The vorticity at which a superconducting disc nucleates in a non-uniform field

The linearized Ginzburg–Landau operator H = (−i∇ − A)² acts on the continuum disc r < 1, with ∂ψ/∂r = −2ψ at r = 1. The field is B = −4 + 12r², so A_φ = −2r + 3r³. Which angular factor e^(imφ) has the lowest level E, and what is E?

Bounds are rounded outwards (lower ones down, upper ones up). Gaps come from the printed numbers.

The enclosed flux is Φ = −2r² + 3r⁴ quanta, and sector m has the potential (m − Φ)²/r². Since −1/3 ≤ Φ ≤ 1, any m < −1 or m > 1 has a higher potential everywhere than the nearer of those two, and can't be lowest. Put x = r² and write the radial function as r^|m| f(x). For f > 0 obeying the boundary conditions, a sector's lowest level lies within the range of Hf/f (Barta). When its numerator and denominator are expanded in x^j(1 − x)^(n − j), with n the larger degree, Hf/f is a weighted mean of the ratios of their coefficients. Numerical solutions suggest separating the sectors at 5.

m = 0: Hf = −4x f″ − 4f′ + (4x − 12x² + 9x³)f, with f′(1) = −f(1).
  f = 3 − 3x + x², f′ = −3 + 2x,
  Hf/f = (12 − 4x − 48x² + 67x³ − 39x⁴ + 9x⁵)/(3 − 3x + x²).
The ratios are 12/3 ≈ 4.00, 56/12 ≈ 4.67, 56/19 ≈ 2.95, 19/15 ≈ 1.27, −5/6 ≈ −0.83, −3/1 ≈ −3.00, all below 5.

m = −1: Hf = −4x f″ − 8f′ − (4 − 10x + 12x² − 9x³)f, with f′(1) = −(3/2)f(1).
  f = 7 − 8x + 4x² − x³, f′ = −8 + 8x − 3x²,
  Hf/f = (36 + 6x − 132x² + 203x³ − 130x⁴ + 48x⁵ − 9x⁶)/(7 − 8x + 4x² − x³).
The ratios are 36/7 ≈ 5.14, 222/34 ≈ 6.53, 438/69 ≈ 6.35, 455/75 ≈ 6.07, 287/46 ≈ 6.24, 115/15 ≈ 7.67, 22/2 ≈ 11.00, all above 5.

m = 1: Hf = −4x f″ − 8f′ + (4 − 2x − 12x² + 9x³)f, with f′(1) = −(3/2)f(1).
  f = 5 − 3x, f′ = −3,
  Hf/f = (44 − 22x − 54x² + 81x³ − 27x⁴)/(5 − 3x).
The ratios are 44/5 ≈ 8.80, 154/17 ≈ 9.06, 144/21 ≈ 6.86, 83/11 ≈ 7.55, 22/2 ≈ 11.00, all above 5.

So the ground state has m = 0. Polynomials fitted to flatten Hf/f about the numerical energies, checked exactly, for it and for m = −1, which lies about 3.97 higher:
degree | E ≥ | E ≤ | m = −1 level ≥ | ≤ | E's gap/splitting | seconds
3 | 2.46 | 3.01 | 6.16 | 7.13 | 0.14 | 0.01
4 | 2.73 | 2.86 | 6.64 | 6.90 | 0.033 | 0.02
6 | 2.80144 | 2.80216 | 6.7738 | 6.7788 | 1.8e-4 | 0.02
8 | 2.801793 | 2.801839 | 6.77628 | 6.77640 | 1.2e-5 | 0.03
11 | 2.801816258 | 2.801816320 | 6.77634055 | 6.77634068 | 1.6e-8 | 0.05

The candidate sectors' lowest levels are about 6.776 (m = −1), 2.802 (m = 0) and 8.482 (m = 1).

The lowest sector as B is scaled:
factor | m | lower | upper
0.3 | 0 | 2.5801 | 2.5802
0.55 | 0 | 2.6319 | 2.6320
0.85 | 0 | 2.7342 | 2.7343
1 | 0 | 2.8018 | 2.8019
1.1 | 0 | 2.8529 | 2.8530